Which operators carry a lower bound: 4 electrons in 5 orbitals of Mg₃ as a chain with spacing 3.20 Å and an angle of 135°

Mg₃, as a chain with spacing 3.20 Å and an angle of 135°. We keep 4 electrons in 5 localized RHF/def2-SVP orbitals, and freeze the other 32. Filled in the mean field: 1 = σ(Mg1–Mg2–Mg3), 2 = σ(Mg2–Mg3). Empty: 3 = p(Mg3), 4 = p(Mg2), 5 = σ*(Mg2–Mg3).

Let a_p and b_p remove an up and a down electron from orbital p, and E_pq = a_p†a_q + b_p†b_q. Then H = Σ h_pq E_pq + ½ Σ (pq|rs) (E_pq E_rs − δ_qr E_ps) is defined by these rounded integrals, with h_pq = h_qp and (pq|rs) = (qp|rs) = (rs|pq). Any others are set to zero. That can drop small repulsion integrals, apart from their mean field, which we add to h. With that and the rounding, this H is only a model of the active space. Energies are in millihartree.
h11 = −859, h22 = −839, h33 = −667, h44 = −674, h55 = −640, h12 = −74, h15 = 8, h25 = 72, h34 = −36
(11|11) = 273, (11|22) = 162, (11|33) = 147, (11|44) = 256, (11|55) = 166, (22|22) = 270, (22|33) = 253, (22|44) = 148, (22|55) = 255, (33|33) = 261, (33|44) = 140, (33|55) = 231, (44|44) = 266, (44|55) = 152, (55|55) = 259
(12|12) = 10, (13|13) = 2, (14|14) = 54, (15|15) = 17, (23|23) = 54, (24|24) = 2, (25|25) = 51, (34|34) = 2, (35|35) = 14, (45|45) = 5
(11|12) = 10, (11|15) = 29, (11|25) = −33, (22|12) = 15, (22|15) = −26, (22|25) = −10, (33|12) = 12, (33|15) = −24, (33|25) = −8, (44|12) = 7, (44|15) = 30, (44|25) = −29, (55|12) = 13, (55|15) = −24
(12|15) = −4, (12|25) = −16, (12|34) = 3, (13|35) = −4, (14|23) = 12, (14|35) = −6, (14|45) = 14, (15|25) = −2, (23|35) = −4, (23|45) = −2, (24|35) = −2, (25|34) = −4

E₀ is the lowest energy of this finite-basis H for 4 electrons with total spin 0. ⟨H⟩ is linear in the moments γ_pq = ⟨E_pq⟩ and Γ(pq|rs) = ⟨E_pq E_rs⟩ − δ_qr γ_ps, the spin-free one- and two-electron reduced density matrices (RDMs). As H is real, we can take the state to be real, with γ_pq = γ_qp and Γ(pq|rs) = Γ(rs|pq) = Γ(qp|sr). Minimizing ⟨H⟩ over all values of the moments that meet a chosen set of necessary conditions is a semidefinite program, and gives a lower bound (the variational 2-RDM method, or bootstrap).

Our operators are the excitations E_pq, the triplet excitations M_pq = √6 b_p†a_q, the singlet pairs S_pq = b_q a_p + b_p a_q, the triplet pairs T_pq = √6 a_q a_p, the hole pairs S† and T†, and c_p = √2 a_p and c†. The square roots only clear fractions. Averaging a state over all directions of its spin leaves γ and Γ unchanged, so we always do so, for trial states too. Then γ and Γ determine the averages of our operators' products. Normal ordering gives
⟨E_pq†E_rs⟩ = δ_pr γ_qs + Γ(qp|rs)
⟨M_pq†M_rs⟩ = 3δ_pr γ_qs − Γ(qp|rs) − 2Γ(qs|rp)
⟨S_pq†S_rs⟩ = Γ(pr|qs) + Γ(ps|qr)
⟨T_pq†T_rs⟩ = Γ(pr|qs) − Γ(ps|qr)
For holes, add 2δ_pq w_rs + 2δ_rs w_pq − δ_ps w_rq − δ_rq w_ps to each Γ(pq|rs), where w = δ − γ.

The N-representability conditions that we impose are:
- Sum rules, two for the number of electrons and one for the total spin: Σ γ_pp = 4, Σ_r Γ(pq|rr) = 3γ_pq and Σ_r Γ(pr|rq) = 0.
- Box bounds: 0 ≤ γ_pp ≤ 2, 0 ≤ Γ(pp|qq) ≤ 4, and any other γ is within ±1 and Γ within ±2.
- ⟨A†A⟩ ≥ 0 for each single operator A above.
- The square O†O has ⟨O†O⟩ ≥ 0 for every real combination O of the operators in a chosen basis, so that their moment matrix ⟨A†B⟩ is positive semidefinite. It has a block for each type of operator, and the constant 1 counts as type E. Complete blocks give the P (S, T), Q (S†, T†) and G (E, M) conditions.

This H is small enough to diagonalize, so we do that first. To make a trial state, we take the main kets of the exact lowest state, and optimize and round their amplitudes. This trial state, which we don't normalize, gives an upper bound. In its kets, pq creates the singlet pair a_p†b_q† + a_q†b_p†, and pp creates a_p†b_p†.
ψ = 200|11 22⟩ − 35|11 33⟩ − 33|22 44⟩ − 24|11 55⟩ + 6|33 44⟩ − 4|14 23⟩ − 4|22 55⟩ + 4|44 55⟩ − 3|11 34⟩ − 3|12 33⟩ − 3|12 44⟩ − 3|12 55⟩ − 3|22 34⟩
Its energy is U ≈ −2250.921, and its correlation energy, counted from its first ket, is 26. The orbitals hold 1.94, 1.91, 0.06, 0.06 and 0.03 electrons. By the gap we mean U minus the lower bound, and by a gain or loss a rise or fall of the lower bound. We also use E₀ to judge our progress and decide when to stop.

We start with all 111 operators in the basis. The bound is then −2252.479, and the gap is 1.558. Adding the T1 and T2 conditions as well, ⟨O†O + OO†⟩ ≥ 0 for every cubic O, would leave 0.211. The question is which of our operators the bound needs, if we let the gap grow to a limit of about 10. Choices are made before rounding, and ties or very near ties are broken arbitrarily. Gains, losses and computed bounds follow from the rounded gaps, so a very small gain or loss shows as zero. Moments, matrix entries, weights and other diagnostics are each rounded from unrounded values, so they can disagree in the last digits, or show as zero when small. Numbers are computed in floating point unless they are called proved. Proved bounds are rounded outwards, and the windows between them come from the printed numbers, as do percentages. By the minimizer we mean the optimal moments, taken near their analytic centre if they aren't unique.

Leaving aside the smallest blocks:
block | operators | gap without it | gap with no other block
E | 26 | 17.21 | 27.31
M | 25 | 1.990 | 164.1
S | 15 | 4.12 | 547
S† | 15 | 2.020 | 588
T | 10 | 1.770 | 1642
T† | 10 | 1.558 | 1713

The dual solution is a certificate: it writes ⟨H⟩ as the bound plus nonnegative terms, such as weighted squares. A term's slack is its value in ψ, so the slacks add up to the gap and show where the bound, or ψ, falls short. In a tight certificate, an operator's square can therefore have a large weight only if the operator nearly annihilates ψ. A certificate's split into squares isn't unique, so squares that we quote in different places can come from different splits.

These are some of the certificate's main squares:
weight | operator | slack
90 | E23 + 0.18 E32 − 0.16 E35 + 0.14 E14 + … | 0.07
72 | E11 + 0.99 E44 + 0.48 E15 − 1.75 + … | 0.25
64 | E14 + 0.17 E41 − 0.12 E13 + 0.1 E24 + … | 0.10
46 | S55 + 0.15 S22 + 0.13 S33 + 0.09 S25 + … | 0.17
24 | S11† − 0.18 S25† + 0.17 S44† + 0.1 S22† + … | 0.15
To see why E23 and E32 go together, note that E23|11 33⟩ = E32|11 22⟩. These kets have amplitudes −35 and 200 in ψ, so they cancel in E23 + 0.17 E32. Its square averages to 0.0040 in ψ, against 0.062 for E23 alone.
The sum E11 + E44 counts the electrons in σ(Mg1–Mg2–Mg3) and p(Mg2) together, and that number fluctuates much less than its parts: its variance is 0.0036 in ψ, against 0.11 for E11 alone.
Note that E14|22 44⟩ = E41|11 22⟩. These kets have amplitudes −33 and 200 in ψ, so they cancel in E14 + 0.17 E41. Its square averages to 0.0040 in ψ, against 0.057 for E14 alone.

We first remove the whole of blocks T†, c and c†, which leaves a gap of 1.558. We then try removing each operator in turn, and drop E45, E55, M24, M31, M51, M55, S24, S35, S13†, S14†, S23†, S24†, S35†, S45† and T45, which add little. That leaves a gap of 1.604. From here we remove one operator at a time. Removing an operator is like adding an infinite ε to its diagonal entry in the moment matrix. As ε grows, the bound falls at the rate Z, the operator's diagonal entry in the certificate's Gram matrix. But Z shrinks as other operators take over, at first over the range r = −Z/(dZ/dε). So Zr is a rough guide to the loss. It is usually too low, and far too low if the others can't take over fully. One extra solve gives Z and r for every operator, from the interior-point solver's Hessian on the central path at a barrier weight of gap/200. The first time, we try every removal by solving again. After that we try the four with the least Zr, five at random, and those that lost least when last tried. We take the one that loses least, and the tables show it with a random sample of the others that we tried.

Next we remove these, with the gap after each: T12 → 1.610; T34 → 1.612; M42 → 1.621; M23 → 1.628; M32 → 1.631; S23 → 1.639; S13 → 1.654; M54 → 1.666; M13 → 1.681.

With 67 operators left, the gap is 1.681. We try 14 removals, and show 5.
operator | Z | r | Zr | loss
E24 | 2.3 | 0.040 | 0.092 | 0.237
E34 | 0.63 | 0.15 | 0.095 | 0.188
M45 | 0.66 | 0.052 | 0.034 | 0.039
S25 | 6.0 | 0.0021 | 0.013 | 0.731
T35 | 1.6 | 0.0093 | 0.015 | 0.073
We remove M45, which moves an electron from σ*(Mg2–Mg3) to p(Mg2) and flips its spin.
The new minimizer has Γ(44|55) = 0.04 (0.00 in ψ) and Γ(33|55) = 0.007 (0.000 in ψ). For A = M35, B = M53 and C = M45,
⟨A†A⟩ = 3γ55 − 2Γ(33|55) − Γ(35|53) = 0.097
⟨A†B⟩ = −3Γ(35|35) = −0.135, ⟨B†B⟩ = 3γ33 − 2Γ(33|55) − Γ(35|53) = 0.195
⟨A†C⟩ = −2Γ(34|55) − Γ(35|54) = −0.016, ⟨B†C⟩ = −3Γ(35|45) = −0.020, ⟨C†C⟩ = 3γ55 − 2Γ(44|55) − Γ(45|54) = 0.040
So O = A + 0.7B + 0.6C has ⟨O†O⟩ = −0.018, against 0.028 in ψ.

With 66 operators left, the gap is 1.720. We try 13 removals, and show 5.
operator | Z | r | Zr | loss
E31 | 0.027 | 1.2 | 0.032 | 0.046
M21 | 0.46 | 0.15 | 0.069 | 0.112
M34 | 0.36 | 0.18 | 0.065 | 0.095
M53 | 1.4 | 0.036 | 0.050 | 0.102
S12† | 1.6 | 0.046 | 0.074 | 0.167
We remove E31, which moves an electron from σ(Mg1–Mg2–Mg3) to p(Mg3).

Next we remove these, with the gap after each: T15 → 1.820; T25 → 1.820.

With 63 operators left, the gap is 1.820. We try 12 removals, and show 7.
operator | Z | r | Zr | loss
E12 | 4.1 | 0.063 | 0.26 | 0.472
E53 | 3.7 | 0.0088 | 0.033 | 0.692
M52 | 0.10 | 0.79 | 0.079 | 0.171
S25 | 10 | 0.0022 | 0.022 | 0.749
S55 | 44 | 0.032 | 1.4 | 4.34
S15† | 1.3 | 0.031 | 0.040 | 0.053
T35 | 1.4 | 0.013 | 0.018 | 0.099
We remove S15†, which puts a singlet pair into σ(Mg1–Mg2–Mg3) and σ*(Mg2–Mg3).

With 62 operators left, the gap is 1.873. We try 13 removals, and show 9.
operator | Z | r | Zr | loss
E14 | 61 | 0.020 | 1.2 | 4.75
E35 | 6.4 | 0.0040 | 0.026 | 0.133
E52 | 0.91 | 0.44 | 0.40 | 0.596
E53 | 3.9 | 0.0086 | 0.034 | 0.654
M34 | 0.45 | 0.18 | 0.081 | 0.107
M41 | 0.086 | 0.51 | 0.044 | 0.092
S14 | 20 | 0.0085 | 0.17 | 0.134
S25 | 11 | 0.0022 | 0.024 | 0.783
T35 | 1.3 | 0.014 | 0.018 | 0.112
We remove M41, which moves an electron from σ(Mg1–Mg2–Mg3) to p(Mg2) and flips its spin.
The new minimizer has Γ(15|34) = −0.028 (0.000 in ψ; coefficient 0 in ⟨H⟩) and Γ(14|14) = −0.341 (−0.320 in ψ; coefficient 54 in ⟨H⟩, counting every term with this moment). For A = M14, B = M35, C = M53 and D = M41,
⟨A†A⟩ = 3γ44 − 2Γ(11|44) − Γ(14|41) = 0.192
⟨A†B⟩ = −2Γ(13|54) − Γ(14|53) = 0.001, ⟨B†B⟩ = 3γ55 − 2Γ(33|55) − Γ(35|53) = 0.095
⟨A†C⟩ = −Γ(14|35) − 2Γ(15|34) = 0.052, ⟨B†C⟩ = −3Γ(35|35) = −0.132, ⟨C†C⟩ = 3γ33 − 2Γ(33|55) − Γ(35|53) = 0.197
⟨A†D⟩ = −3Γ(14|14) = 1.024, ⟨B†D⟩ = −Γ(14|35) − 2Γ(15|34) = 0.052, ⟨C†D⟩ = −2Γ(13|54) − Γ(14|53) = 0.001, ⟨D†D⟩ = 3γ11 − 2Γ(11|44) − Γ(14|41) = 5.77
So O = A − 0.7B − 0.7C − 0.2D has ⟨O†O⟩ = −0.032, against 0.023 in ψ.

Next we remove these, with the gap after each: M14 → 2.012; M35 → 2.012; M53 → 2.012.

With 58 operators left, the gap is 2.012. We try 10 removals, and show 8.
operator | Z | r | Zr | loss
E41 | 2.4 | 0.58 | 1.4 | 5.74
E42 | 0.064 | 1.5 | 0.10 | 0.121
E43 | 0.86 | 0.050 | 0.043 | 0.407
M34 | 0.47 | 0.15 | 0.071 | 0.090
M43 | 0.31 | 0.15 | 0.047 | 0.135
S25 | 12 | 0.0022 | 0.026 | 0.762
T23 | 5.7 | 0.0061 | 0.035 | 0.151
T35 | 1.3 | 0.013 | 0.017 | 0.056
We remove T35, which takes a triplet pair from p(Mg3) and σ*(Mg2–Mg3).
The new minimizer has Γ(15|43) = 0.024 (0.000 in ψ; coefficient 0 in ⟨H⟩), Γ(11|44) = 0.007, Γ(13|45) = −0.003, Γ(14|41) = −0.002, Γ(33|55) = 0.009 and Γ(35|53) = −0.004. For O = T14 + 0.9 T35,
⟨O†O⟩ = [Γ(11|44) − Γ(14|41)] + 0.81[Γ(33|55) − Γ(35|53)] + 1.8[Γ(13|45) − Γ(15|43)] = 0.009 + 0.011 − 0.049 = −0.029, against 0.0025 in ψ.

Next we remove M34, which leaves a gap of 2.145.

With 56 operators left, the gap is 2.145. We try 13 removals, and show 6.
operator | Z | r | Zr | loss
E34 | 0.55 | 0.10 | 0.055 | 2.57
E43 | 0.77 | 0.051 | 0.039 | 0.538
M15 | 1.1 | 0.078 | 0.086 | 0.125
S33 | 18 | 0.046 | 0.83 | 2.07
S33† | 0.23 | 0.47 | 0.11 | 0.083
T23 | 4.9 | 0.0076 | 0.037 | 0.140
We remove S33†, which puts a singlet pair into p(Mg3).
The new minimizer has Γ(22|22) = 1.888 (1.908 in ψ) and Γ(23|23) = −0.354 (−0.334 in ψ; coefficient 54 in ⟨H⟩). For A = S22†, B = S12†, C = S33† and D = S55†,
⟨A†A⟩ = 4 − 4γ22 + 2Γ(22|22) = 0.185
⟨A†B⟩ = −2γ12 + 2Γ(12|22) = −0.040, ⟨B†B⟩ = 2 − γ11 − γ22 + Γ(11|22) + Γ(12|21) = 0.037
⟨A†C⟩ = 2Γ(23|23) = −0.708, ⟨B†C⟩ = 2Γ(13|23) = 0.011, ⟨C†C⟩ = 4 − 4γ33 + 2Γ(33|33) = 3.85
⟨A†D⟩ = 2Γ(25|25) = −0.482, ⟨B†D⟩ = 2Γ(15|25) = 0.03, ⟨C†D⟩ = 2Γ(35|35) = 0.09, ⟨D†D⟩ = 4 − 4γ55 + 2Γ(55|55) = 3.93
So O = A + 0.6B + 0.2C + 0.1D has ⟨O†O⟩ = −0.026, against 0.016 in ψ.

Next we remove S12†, which leaves a gap of 2.273.

With 54 operators left, the gap is 2.273. We try 12 removals, and show 7.
operator | Z | r | Zr | loss
E32 | 3.1 | 1.3 | 4.0 | 6.44
E33 | 1.2 | 0.042 | 0.050 | 0.090
E34 | 0.58 | 0.083 | 0.048 | 2.59
M15 | 1.2 | 0.089 | 0.11 | 0.137
M33 | 24 | 0.0087 | 0.21 | 0.188
T14 | 20 | 0.030 | 0.60 | 0.328
T23 | 4.5 | 0.0087 | 0.039 | 0.167
We remove E33, which counts the electrons in p(Mg3). That makes the constant matter more: its loss rises from 1.50 to 12.87.

Next we remove these, with the gap after each: M22 → 2.507; S12 → 2.614; M44 → 2.796; S22† → 2.974.

With 49 operators left, the gap is 2.974. We try 13 removals, and show 6.
operator | Z | r | Zr | loss
M33 | 3.4 | 0.030 | 0.10 | 0.21
M43 | 0.63 | 0.22 | 0.14 | 0.33
M52 | 0.088 | 0.84 | 0.074 | 0.15
S25† | 1.0 | 0.23 | 0.23 | 0.48
S34† | 0.12 | 4.1 | 0.49 | 0.67
T23 | 7.5 | 0.016 | 0.12 | 0.29
We remove M52, which moves an electron from σ(Mg2–Mg3) to σ*(Mg2–Mg3) and flips its spin. That makes E22 matter more: its loss rises from 0.64 to 0.88.
The new minimizer has Γ(24|35) = 0.04 (0.00 in ψ; coefficient −4 in ⟨H⟩) and Γ(22|55) = 0.015 (0.002 in ψ). For A = M25, B = M43 and C = M52,
⟨A†A⟩ = 3γ55 − 2Γ(22|55) − Γ(25|52) = 0.086
⟨A†B⟩ = −2Γ(24|35) − Γ(25|34) = −0.072, ⟨B†B⟩ = 3γ33 − 2Γ(33|44) − Γ(34|43) = 0.22
⟨A†C⟩ = −3Γ(25|25) = 0.76, ⟨B†C⟩ = −2Γ(23|45) − Γ(25|43) = 0.00, ⟨C†C⟩ = 3γ22 − 2Γ(22|55) − Γ(25|52) = 5.65
So O = A + 0.3B − 0.1C has ⟨O†O⟩ = −0.033, against 0.019 in ψ.

With 48 operators left, the gap is 3.12. We try 15 removals, and show 9.
operator | Z | r | Zr | loss
1 | 245 | 0.023 | 5.6 | 19.33
E11 | 70 | 0.14 | 10 | 34.7
E15 | 24 | 0.16 | 3.8 | 9.01
E34 | 1.0 | 0.064 | 0.064 | 2.56
E35 | 22 | 0.035 | 0.77 | 3.51
E41 | 1.9 | 0.90 | 1.7 | 6.79
E42 | 0.080 | 1.8 | 0.14 | 0.24
M33 | 4.0 | 0.030 | 0.12 | 0.21
T23 | 7.7 | 0.016 | 0.12 | 0.29
We remove M33, which flips the spin in p(Mg3). That makes E22 matter more: its loss rises from 0.88 to 1.20.
The new minimizer has Γ(13|32) = 0.019 (−0.004 in ψ; coefficient 0 in ⟨H⟩), Γ(12|33) = 0.049 (0.01 in ψ; coefficient 24 in ⟨H⟩), Γ(33|33) = 0.069 (0.059 in ψ), γ11 = 1.92, γ22 = 1.893, γ33 = 0.076, Γ(11|22) = 3.702, Γ(12|12) = 0.001 and Γ(12|21) = −1.85. For O = M33 + 0.5 M12 + 0.3 M21,
⟨O†O⟩ = [3γ33 − 3Γ(33|33)] + 0.25[3γ22 − 2Γ(11|22) − Γ(12|21)] + 0.09[3γ11 − 2Γ(11|22) − Γ(12|21)] − 1.6[Γ(12|33) + 2Γ(13|32)] − 0.9Γ(12|12) = 0.021 + 0.031 + 0.019 − 0.139 − 0.001 = −0.069, against 0.065 in ψ.

Next we remove these, with the gap after each: M43 → 3.54; T24 → 3.74.

With 45 operators left, the gap is 3.74. We try 10 removals, and show 8.
operator | Z | r | Zr | loss
E13 | 11 | 0.062 | 0.68 | 4.66
E43 | 0.73 | 0.12 | 0.088 | 2.44
E52 | 1.5 | 1.2 | 1.8 | 3.36
M15 | 1.2 | 0.16 | 0.19 | 0.31
M25 | 1.2 | 0.18 | 0.22 | 0.32
S15 | 6.0 | 0.047 | 0.28 | 7.34
S25 | 1.8 | 0.031 | 0.056 | 1.47
T23 | 7.5 | 0.025 | 0.19 | 0.42
We remove M15, which moves an electron from σ*(Mg2–Mg3) to σ(Mg1–Mg2–Mg3) and flips its spin. That makes the constant matter more: its loss rises from 23.21 to 100.4.
The new minimizer has Γ(11|15) = −0.04 (0.00 in ψ; coefficient 58 in ⟨H⟩) and γ11 = 1.916 (1.943 in ψ). For A = M11, B = M15 and C = M25,
⟨A†A⟩ = 3γ11 − 3Γ(11|11) = 0.029
⟨A†B⟩ = 3γ15 − 3Γ(11|15) = 0.065, ⟨B†B⟩ = 3γ55 − 2Γ(11|55) − Γ(15|51) = 0.10
⟨A†C⟩ = −Γ(11|25) − 2Γ(12|51) = 0.016, ⟨B†C⟩ = −2Γ(12|55) − Γ(15|52) = −0.050, ⟨C†C⟩ = 3γ55 − 2Γ(22|55) − Γ(25|52) = 0.08
So O = A − 0.7B − 0.5C has ⟨O†O⟩ = −0.044, against 0.024 in ψ.

Next we remove M25, which leaves a gap of 4.22.

With 43 operators left, the gap is 4.22. We try 9 removals, and show 6.
operator | Z | r | Zr | loss
E21 | 6.1 | 0.24 | 1.5 | 3.65
E43 | 0.72 | 0.10 | 0.072 | 2.58
E53 | 18 | 0.12 | 2.2 | 4.39
S15 | 8.1 | 0.054 | 0.44 | 7.22
S25 | 1.7 | 0.037 | 0.063 | 1.18
S55† | 0.072 | 2.8 | 0.20 | 0.34
We remove S55†, which puts a singlet pair into σ*(Mg2–Mg3). That makes S11 matter more: its loss rises from 5.90 to 8.01.
The new minimizer has Γ(11|11) = 1.90 (1.94 in ψ) and Γ(14|14) = −0.36 (−0.32 in ψ; coefficient 54 in ⟨H⟩). For A = S11†, B = S44†, C = S34† and D = S55†,
⟨A†A⟩ = 4 − 4γ11 + 2Γ(11|11) = 0.1497
⟨A†B⟩ = 2Γ(14|14) = −0.723, ⟨B†B⟩ = 4 − 4γ44 + 2Γ(44|44) = 3.85
⟨A†C⟩ = 2Γ(13|14) = −0.133, ⟨B†C⟩ = −2γ34 + 2Γ(34|44) = −0.04, ⟨C†C⟩ = 2 − γ33 − γ44 + Γ(33|44) + Γ(34|43) = 1.86
⟨A†D⟩ = 2Γ(15|15) = −0.277, ⟨B†D⟩ = 2Γ(45|45) = 0.07, ⟨C†D⟩ = 2Γ(35|45) = 0.03, ⟨D†D⟩ = 4 − 4γ55 + 2Γ(55|55) = 3.91
So O = A + 0.2B + 0.1C + 0.07D has ⟨O†O⟩ = −0.012, against 0.025 in ψ.

Next we remove M21, which leaves a gap of 4.77.

With 41 operators left, the gap is 4.77. We try 9 removals, and show 6.
operator | Z | r | Zr | loss
M11 | 4.6 | 0.068 | 0.31 | 0.31
S14 | 10 | 0.024 | 0.24 | 0.49
S15 | 7.9 | 0.059 | 0.47 | 7.38
S25 | 2.5 | 0.031 | 0.078 | 1.19
T13 | 1.7 | 0.25 | 0.43 | 0.70
T23 | 7.2 | 0.022 | 0.16 | 0.31
We remove M11, which flips the spin in σ(Mg1–Mg2–Mg3).
The new minimizer has γ12 = 0.046 (0.012 in ψ; coefficient −148 in ⟨H⟩), γ11 = 1.912 (1.943 in ψ), γ22 = 1.889, Γ(11|11) = 1.911, Γ(11|12) = 0.001, Γ(11|22) = 3.70 and Γ(12|21) = −1.84. For O = M11 − 0.7 M12,
⟨O†O⟩ = [3γ11 − 3Γ(11|11)] + 0.49[3γ22 − 2Γ(11|22) − Γ(12|21)] − 1.4[3γ12 − 3Γ(11|12)] = 0.003 + 0.052 − 0.189 = −0.134, against 0.067 in ψ.

Next we remove these, with the gap after each: M12 → 5.08; T23 → 5.22; S14 → 5.66; S45 → 5.66; S25† → 6.15.

With 35 operators left, the gap is 6.15. We try 10 removals, and show 5.
operator | Z | r | Zr | loss
E22 | 4.1 | 0.51 | 2.1 | 17.30
E24 | 5.0 | 0.059 | 0.30 | 4.49
E34 | 0.95 | 0.12 | 0.11 | 2.69
S25 | 4.3 | 0.041 | 0.18 | 4.99
S34† | 0.17 | 2.0 | 0.34 | 0.48
We remove S34†, which puts a singlet pair into p(Mg3) and p(Mg2).
The new minimizer has Γ(11|11) = 1.88 (1.94 in ψ) and Γ(13|14) = −0.18 (−0.03 in ψ; coefficient 0 in ⟨H⟩). For A = S11†, B = S34† and C = S44†,
⟨A†A⟩ = 4 − 4γ11 + 2Γ(11|11) = 0.174
⟨A†B⟩ = 2Γ(13|14) = −0.36, ⟨B†B⟩ = 2 − γ33 − γ44 + Γ(33|44) + Γ(34|43) = 1.86
⟨A†C⟩ = 2Γ(14|14) = −0.81, ⟨B†C⟩ = −2γ34 + 2Γ(34|44) = −0.02, ⟨C†C⟩ = 4 − 4γ44 + 2Γ(44|44) = 3.81
So O = A + 0.2B + 0.2C has ⟨O†O⟩ = −0.069, against 0.061 in ψ.

Next we remove these, with the gap after each: T13 → 6.97; T14 → 6.97; S11† → 7.32; S44† → 7.32.

With 30 operators left, the gap is 7.32. We try 10 removals, and show 7.
operator | Z | r | Zr | loss
1 | 346 | 0.051 | 18 | 112.5
E21 | 12 | 0.22 | 2.6 | 14.80
E42 | 0.28 | 1.9 | 0.53 | 1.02
E51 | 0.41 | 2.0 | 0.82 | 1.36
S15 | 4.0 | 0.079 | 0.32 | 11.09
S25 | 3.1 | 0.034 | 0.11 | 4.73
S44 | 25 | 0.24 | 6.0 | 21.08
We remove E42, which moves an electron from σ(Mg2–Mg3) to p(Mg2).
The new minimizer has Γ(23|23) = −0.430 (−0.33 in ψ; coefficient 54 in ⟨H⟩), Γ(23|24) = −0.22 (−0.03 in ψ; coefficient 0 in ⟨H⟩), γ22 = 1.86, γ33 = 0.105, Γ(23|32) = 0, Γ(23|42) = −0.02 and Γ(24|42) = −0.06. For O = E23 + 0.2 E32 + 0.1 E42,
⟨O†O⟩ = [γ33 + Γ(23|32)] + 0.04[γ22 + Γ(23|32)] + 0.01[γ22 + Γ(24|42)] + 0.4Γ(23|23) + 0.2Γ(23|24) + 0.04Γ(23|42) = 0.1050 + 0.0744 + 0.0180 − 0.1720 − 0.0440 − 0.0008 = −0.0194, against 0.018 in ψ.

Next we remove E51, which leaves a gap of 9.67.

Every removal that we try now would take the gap past our limit, so we stop. A check of all the removals shows that the cheapest, of E34, would raise it to 11.99. We end with these 28 operators, for which the bound is −2260.59 and the gap is 9.67:
Block E: all but E31, E33, E42, E45, E51 and E55
Block S: S11, S15, S22, S25, S33, S34, S44, S55

Losses don't add. Two operators that can stand in for each other lose more together than the sum, and two that need each other lose less. We try a random 40 of the 289 pairs that share an orbital or a block. These are the three that lose most relative to the sum, the two that lose least, and two more at random:
A | B | without A | without B | without both
1 | E54 | 127.0 | 17.78 | 193.9
E12 | E54 | 16.97 | 17.78 | 56.4
E13 | S15 | 12.97 | 10.03 | 56.0
E13 | S34 | 12.97 | 9.91 | 14.90
E14 | S34 | 51.7 | 9.91 | 52.7
E25 | S22 | 44.4 | 17.16 | 136.2
E54 | S25 | 17.78 | 4.35 | 60.7

For comparison, a greedy search upwards from an empty basis picks these, with the gap after each: M11 and M15 → 1666; M12 → 1536; M21 → 1424; M25 → 1293; M44 → 1148; M52 → 1051; M43 → 969; M55 → 907; T14, T24 and T45 → 759; S22 and S33 → 654; S11, S44 and S55 → 449; S15 → 373; S34 → 322; S25 → 280.5; T13, T23 and T35 → 134.8; M22 → 112.4; E14, E32 and E35 → 58.6; E23 → 44.1.

The sum-of-squares certificate for the conditions that we chose, rounded to rational numbers and verified in exact arithmetic, proves E₀ ≥ −2260.60. These are some of its main squares:
weight | operator | slack
101 | E11 + 0.94 E44 + 0.47 E15 − 1.85 + … | 0.6
73 | E23 + 0.23 E32 + 0.14 E14 − 0.14 E24 + … | 0.5
68 | E14 + 0.21 E41 + 0.17 E54 − 0.16 E13 + … | 0.6
44 | S55 + 0.2 S33 + 0.18 S22 + 0.1 S11 + … | 1.2
26 | S44 + 0.22 S11 + 0.22 S15 − 0.12 S34 + … | 0.4
17 | S33 − 0.28 S15 − 0.27 S25 − 0.26 S34 + … | 0.2
The sum E11 + E44 counts the electrons in σ(Mg1–Mg2–Mg3) and p(Mg2) together, and that number fluctuates much less than its parts: its variance is 0.0036 in ψ, against 0.11 for E44 alone.

With the trial state, we have proved −2260.60 ≤ E₀ ≤ −2250.92, a window of 9.68, or 37% of ψ's correlation energy. Our earlier diagonalization gave E₀ ≈ −2251.12, so the lower bound is off by 9.48 and the upper by 0.20.